A Delsarte–Yudin test of a cyclic code of length 24 and dimension 9 over GF(2) as a ground state of 1/(r² + 2) on S²³

N = 512 classical particles lie on the unit sphere in ℝ²⁴, and r is the chord between two. The energy E sums 1/(r² + 2) over all 130816 pairs, and E₀ is its minimum. The candidate is the sequences of length 24 over GF(2) that obey the linear recurrence with characteristic polynomial z⁹ + z⁷ + z⁶ + z⁵ + z⁴ + z³ + z² + 1, with each symbol replaced by ±1 and the whole vector normalized.

Bounds are rounded outwards (lower ones down, upper ones up). Unlike other decimals, differences from a bound (also as percentages) use its printed value.

Words that differ in w places have the inner product 1 − (1/12)w. The code is linear, and listing it gives each word's partners as 28 at w = 6, 3 at w = 8, 84 at w = 10, 280 at w = 12, 84 at w = 14, 3 at w = 16, 28 at w = 18, 1 at w = 24.

With t = x·y = 1 − r²/2, a pair has f(t) = 1/(4 − 2t). The zonal polynomials of S²³ are P₁ = t, P₂ = (24t² − 1)/23, P₃ = (26t³ − 3t)/23, P₄ = (728t⁴ − 156t² + 3)/575, P₅ = (168t⁵ − 56t³ + 3t)/115, … Decimals are calculated from unrounded values, and then rounded.
t | partners n | f | P₂ | P₃ | P₄ | P₅
−1 | 1 | 1/6 | 1 | −1 | 1 | −1
−1/2 | 28 | 1/5 | 5/23 | −7/92 | 19/1150 | 1/460
−1/3 | 3 | 3/14 | 5/69 | 1/621 | −433/46575 | 31/9315
−1/6 | 84 | 3/13 | −1/69 | 41/2484 | −5/3726 | −17/7452
0 | 280 | 1/4 | −1/23 | 0 | 3/575 | 0
1/6 | 84 | 3/11 | −1/69 | −41/2484 | −5/3726 | 17/7452
1/3 | 3 | 3/10 | 5/69 | −1/621 | −433/46575 | −31/9315
1/2 | 28 | 1/3 | 5/23 | 7/92 | 19/1150 | −1/460
So E/N = ½ Σ n f = 258131/4004. The candidate's structure factors S_k = 1 + Σ n P_k are S₁ = 0, S₂ = 0, S₃ = 0, S₄ = 63728/15525, S₅ = 0, so it's a 3-design. Any configuration's S_k are sums of squares, and for h = Σ c_k P_k,
2E/N = 512c₀ − h(1) + Σ n (f − h) + Σ_(k≥1) c_k S_k.
A bound needs h ≤ f and c₁, c₂, … ≥ 0.

In an ideal 4-design, the 511 partners would have Σt = −1, Σt² = 61/3, Σt³ = −1, Σt⁴ = 19/13. Radau quadrature puts them at −1 and the roots of 754t² + 11t − 29, that is at −1, −0.2035, 0.189, with weights 0.7, 246.42, 263.87. Let h touch f nearby. The divided differences of f at −1, −1/5, −1/5, 1/5, 1/5 are
order 0: 1/6, 5/22, 5/22, 5/18, 5/18
order 1: 5/66, 25/242, 25/198, 25/162
order 2: 25/726, 125/2178, 125/1782
order 3: 125/6534, 625/19602
order 4: 625/58806
Newton's products expand as
t + 1 = 1 + P₁
(t + 1)(t + 1/5) = 29/120 + (6/5) P₁ + (23/24) P₂
(t + 1)(t + 1/5)² = 59/600 + (361/650) P₁ + (161/120) P₂ + (23/26) P₃
(t + 1)(t + 1/5)²(t − 1/5) = 271/78000 + (147/1625) P₁ + (3013/8400) P₂ + (69/65) P₃ + (575/728) P₄
So h = 0.2526642 + (65575/509652) P₁ + 0.06247971 P₂ + (14375/509652) P₃ + 0.0083945 P₄. The slack f − h = (625/58806)(t + 1)(t + 1/5)²(t − 1/5)²/(2 − t) is nonnegative on [−1, 1). Hence E₀/N ≥ (512c₀ − h(1))/2 ≈ (512 × 0.2526642 − 3139/6534)/2, and
64.4418 ≤ E₀/N ≤ 64.4683.

These bounds differ by 0.0265, which is 29% of the 0.0922 saved over random positions. Of the slack, 5.0% comes from t = −1/2, 0.1% from t = −1/3, 0.1% from t = −1/6, 4.5% from t = 0, 0.2% from t = 1/6, 0.2% from t = 1/3, 24.8% from t = 1/2 and 65.1% from S₄.

Lower degrees give 63.81 (degree 1, contacts at −0.002), 64.24 (degree 2, contacts at −1, 0.038) and 64.438 (degree 3, contacts at −0.224, 0.177).